³⁶Ar in the d3/2–f7/2 shell model with a quadrupole force, spin 0

³⁶Ar is modelled as two protons and two neutrons outside an inert ³²S core, in the finite basis of the orbits 0d3/2 and 0f7/2 at ε = 0 and 2.9 MeV. They interact only through the force −0.07 MeV·(r₁r₂/b²)² P₂(cos θ₁₂) between distinct nucleons, for oscillator orbitals of length b. Bound E, the lowest of the 20 levels with spin I = 0 and either parity.

After allowing for any numerical error, bounds are rounded outwards (lower ones down, upper ones up). Gaps come from the printed numbers.

Diagonal elements of the interaction V, in MeV:
d3/2–d3/2, J = 0…3: −0.172, −0.034, 0.103, −0.034
d3/2–f7/2, J = 2…5: −0.158, 0.052, 0.137, −0.073 (T = 0) and −0.158, 0.052, 0.137, −0.073 (T = 1)
f7/2–f7/2, J = 0…7: −0.338, −0.273, −0.158, −0.016, 0.113, 0.177, 0.113, −0.158
Between J = 0 pairs in d3/2, f7/2, V ≈ [−0.172, 0; 0, −0.338].

Average over all determinants of protons (d3/2)², neutrons (d3/2)². Pair counts times means of the unrounded V, isospin 0 then 1, are 2.5·(−0.034) + 3.5·0.057 for d3/2–d3/2. With Σε = 0, this centroid, taken without regard to spin, is 0.11.

H is the sum over 6 pairs of V + (ε₁ + ε₂)/3, whose lowest eigenvalues, with their (J, T), are at least −0.172 (0⁺, 1), −0.035 (1⁺, 0), −0.035 (3⁺, 0) and 0.102 (2⁺, 1). So E ≥ 6·(−0.172) ≥ −1.04. By Yang's bound one pair state holds at most 4·22/(2·24) = 11/6 pairs, so filling the multiplets gives E ≥ (11/2)·(−0.172) + (1/2)·(−0.035) ≥ −0.97.

Minimizing ⟨H⟩ over two-body density matrices that obey necessary conditions gives a lower bound. Coupled to good angular momentum, the matrix has 24 entries, with ⟨I²⟩ = 0. D, Q and G require ⟨O†O⟩ ≥ 0 for O = aa, a†a† and a†a, and T1 and T2 require ⟨O†O + OO†⟩ ≥ 0 for a†a†a† and a†a†a, in blocks labelled by the rank, parity and isospin of O. Where a row's optimum clearly violates a block not yet imposed, one is named.
conditions | blocks, largest size | E ≥ | gap | violated eigenvalue | time
D | 16, 2 | −0.6861 | 35% | G(3⁺, 0): −0.36 | 8 ms
DQ | 32, 2 | −0.6861 | 35% | G(3⁺, 0): −0.36 | 20 ms
DG | 40, 2 | −0.4803 | 0.034% | – | 20 ms
DQG | 56, 2 | −0.4803 | 0.034% | – | 40 ms
+T1 | 89, 7 | −0.4803 | 0.034% | – | 60 ms
+T2 | 128, 20 | −0.4803 | 0.034% | – | 0.1 s
From above, diagonalization in the better parity sector (228 states, 20 ms) gives −0.4801. So −0.4803 ≤ E ≤ −0.4801 MeV, with the lower bound from the DG row, whose own certificate isn't printed. Gaps to that upper bound are shares of 0.5901 MeV, the trial state's gain below the centroid.

Of DQG's 24 G blocks, these matter most. Listed, from unrounded values, are the lowest eigenvalue at the DQ optimum, the MeV lost if the block is dropped, and its squares' value in the trial state.
block | eigenvalue | loss | value
(3⁺, 0) | −0.36 | 0.14 | 0
(0⁺, 1) | 0.00 | 0.091 | 0

The orbits' occupations (uncertified), and the number of pairs in the fullest J = 0 isotriplet:
optimum | d3/2 | f7/2 | pairs
DQ | 4.00 | <0.001 | 3.50
DQG | 4.00 | <0.001 | 2.50
+T1 | 4.00 | <0.001 | 2.50
+T2 | 4.00 | <0.001 | 2.50
diagonalization | 4.00 | 0 | 2.50

The lowest level of each of these spins, with the same H, has these two lower bounds and upper bound:
I | DQG | +T2 | E ≤
0 | −0.49 | −0.49 | −0.48
2 | −0.40 | −0.28 | −0.20
4 | 0.06 | 0.20 | 0.21
6 | 1.27 | 1.45 | 2.93
8 | 3.05 | 3.15 | 5.57
10 | 5.31 | 5.31 | 5.32
Above the I = 0 level, I = 2 lies at 0.20 to 0.29, I = 4 lies at 0.68 to 0.70 and I = 6 lies at 1.93 to 3.42 MeV, and I = 8 and 10 lie above it too.